A ground-state bootstrap for a spin-½ chain with XXZ, ZXX, XZ, ZX and Z terms

Each site n ∈ ℤ has a spin ½, with Pauli matrices Xₙ, Yₙ, Zₙ, and

H = Σₙ [−XₙXₙ₊₁Zₙ₊₂ − ZₙXₙ₊₁Xₙ₊₂ − XₙZₙ₊₁ − ZₙXₙ₊₁ + 2 Zₙ].

Without a trial state, bound ⟨XₙZₙ₊₁⟩ and the energy per site, e, in every translation-invariant ground state.

Bounds are rounded outwards (lower ones down, upper ones up). Widths and percentages come from the printed bounds.

A ground state is stationary and no local operator A can lower its energy, so ⟨[H, A]⟩ = 0 and ⟨A†[H, A]⟩ ≥ 0. Here

[H, Xₙ] = 2i(2Yₙ − Xₙ₋₁Yₙ − YₙXₙ₊₁ − Xₙ₋₂Xₙ₋₁Yₙ − YₙXₙ₊₁Xₙ₊₂),
[H, Yₙ] = 2i(−2Xₙ + Xₙ₋₁Xₙ − Zₙ₋₁Zₙ + XₙXₙ₊₁ − ZₙZₙ₊₁ + Xₙ₋₂Xₙ₋₁Xₙ − Zₙ₋₂Xₙ₋₁Zₙ − Xₙ₋₁ZₙZₙ₊₁ − Zₙ₋₁ZₙXₙ₊₁ + XₙXₙ₊₁Xₙ₊₂ − ZₙXₙ₊₁Zₙ₊₂),
[H, Zₙ] = 2i(Zₙ₋₁Yₙ + YₙZₙ₊₁ + Zₙ₋₂Xₙ₋₁Yₙ + Xₙ₋₁YₙZₙ₊₁ + Zₙ₋₁YₙXₙ₊₁ + YₙXₙ₊₁Zₙ₊₂).

A semidefinite program over locally translation-invariant density matrices on four spins gives only ⟨XₙZₙ₊₁⟩ ≥ −0.708. Each line adds one equation, or the real part of one inequality, rescaled and with its strings translated to the origin. It was picked for its gain and brevity, from up to 12 violated ones tried at that step. Its value at the previous optimum and the program's new bound follow. Any last steps that gained almost nothing are left out.
- A = X₁Z₂ − iY₁Z₂: ⟨2X₁ − 4Z₁ + 2X₁X₂ + 5X₁Z₂ + Z₁X₂ + 6X₁X₂Z₃ + 2Z₁X₂X₃ + 2Z₁X₂Z₃ + 2Z₁X₂X₃Z₄⟩ ≥ 4 (was −3.54), and now ⟨XₙZₙ₊₁⟩ ≥ −0.338.
- A = Y₁Z₂: ⟨Z₁ + 3X₁Z₂ − X₁X₂Z₃ − Y₁Y₂Z₃ + Z₁Z₂Z₃ − X₁X₂X₃Z₄ − Y₁Y₂X₃Z₄ + Z₁X₂Z₃Z₄⟩ = 0 (was −2.44), and now ⟨XₙZₙ₊₁⟩ ≥ −0.203.
- A = 2X₁ − iY₁: ⟨8X₁ − 10Z₁ + 8X₁X₂ + 6X₁Z₂ + 6Z₁X₂ + 7X₁X₂Z₃ + 7Z₁X₂X₃⟩ ≥ 8 (was 5.41), and now ⟨XₙZₙ₊₁⟩ ≥ −0.190.
- A = Z₁Y₂: ⟨Z₁ + 3Z₁X₂ − Z₁X₂X₃ − Z₁Y₂Y₃ + Z₁Z₂Z₃ − Z₁X₂X₃X₄ − Z₁X₂Y₃Y₄ + Z₁Z₂X₃Z₄⟩ = 0 (was 0.49), and now ⟨XₙZₙ₊₁⟩ ≥ −0.184.

Starting afresh from ⟨XₙZₙ₊₁⟩ ≤ 0.708:
- A = Y₁Z₂: ⟨Z₁ + 3X₁Z₂ − X₁X₂Z₃ − Y₁Y₂Z₃ + Z₁Z₂Z₃ − X₁X₂X₃Z₄ − Y₁Y₂X₃Z₄ + Z₁X₂Z₃Z₄⟩ = 0 (was 2.12), and now ⟨XₙZₙ₊₁⟩ ≤ 0.601.
- A = Y₁: ⟨2X₁ − 2X₁X₂ + 2Z₁Z₂ − 2X₁X₂X₃ + X₁Z₂Z₃ + 2Z₁X₂Z₃ + Z₁Z₂X₃⟩ = 0 (was −1.57), and now ⟨XₙZₙ₊₁⟩ ≤ 0.577.

Starting afresh from e ≤ 2.776:
- A = Y₁ − 2iX₁X₂: ⟨4X₁ − 18Z₁ + 10X₁Z₂ − 4Y₁Y₂ + 10Z₁X₂ − 4X₁X₃ + 11X₁X₂Z₃ − 4X₁Y₂Y₃ + 11Z₁X₂X₃ − 4X₁X₂X₄⟩ ≥ 4 (was −29.97), and now e ≤ 0.397.
- A = X₁X₂ − iX₁Y₂: ⟨4X₁ − 8Z₁ + 4X₁X₂ + 5X₁Z₂ + 3Z₁X₂ − 4Z₁Z₂ + 6X₁X₂Z₃ + 2X₁Z₂Z₃ + 4Z₁X₂X₃ + 2X₁X₂Z₃Z₄⟩ ≥ 4 (was −1.73), and now e ≤ 0.198.
- A = Z₂ − iZ₁Y₂: ⟨2X₁ + 2Z₁ − 2X₁Z₂ − 4Z₁X₂ + 2Z₁Z₃ − 3X₁X₂Z₃ − 5Z₁X₂X₃ + 2Z₁X₃Z₄⟩ ≤ −2 (was 0.91), and now e ≤ 0.037.

The state may be averaged over complex conjugation and over the Pauli strings that commute with H, which settles many equations. With the remaining ones that fit the window (for single strings A within it), and the inequalities of all A on k adjacent spins, the bounds are as follows. Widths are those of e, relative to the estimate |e| ≈ 2.75823 from the trial state below.

spins | k | equations | ⟨XₙZₙ₊₁⟩ | e | width / |e| | time
3 | 1 | 1 | −0.525 to 0.708 | −3.098 to 0.001 | 112% | 0.07 s
4 | 2 | 5 | 0.054 to 0.465 | −2.776 to −1.135 | 59% | 0.1 s
5 | 3 | 22 | 0.324 to 0.346 | −2.7643 to −2.672 | 3.3% | 2 s
6 | 3 | 94 | 0.3298 to 0.3353 | −2.760 to −2.725 | 1.3% | 31 s

A matrix-product state of bond dimension 32 has ⟨XₙZₙ₊₁⟩ = 0.3329 and proves e ≤ −2.75823. On five spins:

conditions | ⟨XₙZₙ₊₁⟩
equations only | −0.492 to 0.492
equations, k = 1 | −0.284 to 0.492
equations, k = 2 | 0.195 to 0.398
equations, k = 3 | 0.324 to 0.346
e ≤ −2.75823 only | 0.301 to 0.380
equations, k = 3, e ≤ −2.75823 | 0.331 to 0.342

The interval from commutators, of width 0.022, is 3.6 times narrower than the one from the trial energy, of width 0.079. On five spins positivity alone gives e ≥ −2.7643, and commutators add nothing to these digits. Without a trial state, the best bounds are 0.3298 ≤ ⟨XₙZₙ₊₁⟩ ≤ 0.3353 and −2.760 ≤ e ≤ −2.725. They come from the first table's row for six spins. The programs' certificates are not printed.